Lower bounds from spin-reflection positivity for a C₁₂H₁₂ hydrocarbon with one hexagon in the Pariser–Parr–Pople model

The molecule is C₁₂H₁₂, with the SMILES C=CC=C1C(C=C)=CC=CC1=C. Its 12 carbons, numbered in that order, have one π orbital each, and the 12 bonds are 1–2–…–7, 8–9–10–11–12, 4–11 and 5–8. The Hamiltonian is H = −Σ tᵢⱼhᵢⱼ + U Σ nᵢ↑nᵢ↓ + Σ Vᵢⱼ(nᵢ − 1)(nⱼ − 1), where hᵢⱼ = Σσ (c†ᵢσ cⱼσ + h.c.) hops along a bond. The hopping tᵢⱼ is 2.2 eV on 2–3, 4–5, 4–11, 5–6, 8–9 and 10–11, and 2.6 eV on the other bonds, with U = 11.26 eV. The geometry is idealized as flat, with bonds of 1.4 Å, regular rings, radial bonds from the rings and 120° angles in the chains; 1–2–3–4, 2–3–4–5 and 4–5–6–7 are trans. The last sum has each pair of atoms once. At r Å apart, Vᵢⱼ is Ohno's form U/√(1 + (Ur/14.4)²) rounded to 0.01 eV, which at the shortest distances gives 7.59 eV at 1.40 Å, 5.25 eV at 2.425 Å and 4.68 eV at 2.80 Å.

E(M) is the lowest energy of this finite lattice model with 12 π electrons and Sᶻ = M, that is, with total spin at least M. We certify these energies and the spin gap.

Bounds are rounded outwards (lower ones down, upper ones up), unless marked ≈. Differences and percentages come from the printed numbers, and errors marked < are rounded up.

Atoms 1, 3, 5, 7, 9 and 11 form one sublattice, against six in the other, and we start from half the difference, M = 0. Exchange particles and holes for the down spins, with a sign on one sublattice. A state becomes a 924×924 matrix W, indexed by the occupations a of six up electrons and b of six down holes. H acts as L(W) = TW + WT + D∘W, where T is the spinless hopping, ∘ multiplies entries, and D(a, b) = ½Σᵢⱼ Vᵢⱼ(aᵢ − bᵢ)(aⱼ − bⱼ) with Vᵢᵢ = 11.26 eV. Moving one electron from atom 1 to 2 costs D = 11.26 − 7.59 = 3.67 eV. The matrix V has no eigenvalue below 1.62 eV, so the cross term −a·Vb is minus a Gram matrix.

Replacing a Hermitian W by |W| can't raise that term and changes no other, so some lowest state has W₀ ⪰ 0 (Lieb). If W ≻ 0 and L(W) ⪰ eW, then E(0) tr(W₀W) = tr(W₀L(W)) ≥ e tr(W₀W). This matrix form of Barta's bound needs only 924×924 factorizations for 853,776 amplitudes. The Hückel levels are ±5.441, ±3.786, ±3.695, ±2.737, ±1.990 and ±0.745 eV. W = 1 has L(W) = 2T, so the lowest six give e ≈ 2×(−18.394) = −36.788 eV. The best determinant found gives −24.63053 eV and a converged Lanczos vector −26.48388 eV. Errors below are measured from the latter, as shares of the correlation energy between the two, 1.85335 eV.

The matrix exp(−βT) is a projected spin-density-wave state, and multiplying its entries by exp(−gD), a Jastrow factor, keeps it positive (β and g are in 1/eV). With tr W² = 1 and δ = 10⁻⁷ added to the diagonal, the largest e and the Rayleigh quotient bracket E(0) (a dash is below −100):

β | g = 0 | g = 0.02 | g = 0.05 | g = 0.07 | g = 0.1
0.3 | [−35.7, −23.5] | [−29.0, −23.2] | [−28.4, −22.5] | [−28.7, −21.9] | [−29.3, −20.8]
0.5 | [–, −25.0] | [−74, −25.3] | [−29.9, −25.4] | [−27.44, −25.3] | [−28.2, −24.8]
0.7 | [–, −25.0] | [–, −25.58] | [−46, −26.04] | [−29.6, −26.12] | [−28.4, −25.94]
1.5 | [–, −24.5] | [–, −25.2] | [−75, −25.98] | [−57, −26.24] | [−45, −26.31]
3 | [–, −24.3] | [–, −25.1] | [–, −25.86] | [–, −26.14] | [–, −26.25]
10 | [–, −24.3] | [–, −25.0] | [–, −25.84] | [–, −26.13] | [–, −26.24]

The best lower bound here, at β = 0.5 and g = 0.07, errs by 52%, and the best upper bound, at β = 1.5 and g = 0.1, by 9.4%. The latter state's own lower bound is worse than that of W = 1. Lanczos vectors grown from W = 1 needn't be positive, so δ is tuned for their lower bounds.

steps | least eigenvalue of W | δ | E(0) ≥ | error | E(0) ≤ | error
4 | −0.04 | 0.1 | −31.56 | 274% | −20.262 | 336%
8 | −0.01 | 0.1 | −27.95 | 79% | −25.752 | 39%
12 | −0.005 | 0.03 | −29.87 | 183% | −26.439 | 2.4%
16 | −7×10⁻⁴ | 0.01 | −29.42 | 158% | −26.4808 | 0.17%
24 | −3×10⁻⁵ | 3×10⁻⁴ | −26.84 | 19% | −26.48387 | 0.00054%
32 | −3×10⁻⁶ | 3×10⁻⁵ | −26.502 | 0.98% | −26.48388 | <0.0006%

After 86 Lanczos steps, W's eigenvalues begin 0.904, 0.248, 0.158, 0.154 and 0.139, and 20 of the 924 are below 10⁻⁷. With δ = 10⁻⁹ it proves −26.48389 ≤ E(0) ≤ −26.48388 eV, in 14 s. Other sectors go the same way.

M | size of W | free electrons | E(M) ≥ | E(M) ≤ | E(M) − E(M − 1)
0 | 924 | −36.788 | −26.4839 | −26.4838 | –
1 | 792 | −35.298 | −25.1902 | −25.1901 | [1.2936, 1.2938]
2 | 495 | −31.318 | −22.0491 | −22.0489 | [3.1410, 3.1413]
3 | 220 | −25.844 | −17.8695 | −17.8693 | [4.1794, 4.1798]
4 | 66 | −18.454 | −12.7542 | −12.7541 | [5.1151, 5.1154]
5 | 12 | −10.882 | −7.2624 | −7.2623 | [5.4917, 5.4919]
6 | 1 | 0.000 | 0.0000 | 0.0000 | [7.2623, 7.2624]

So the ground state is a singlet, and the lowest state of higher spin is 1.2936 to 1.2938 eV above it, against 1.490 eV for free electrons.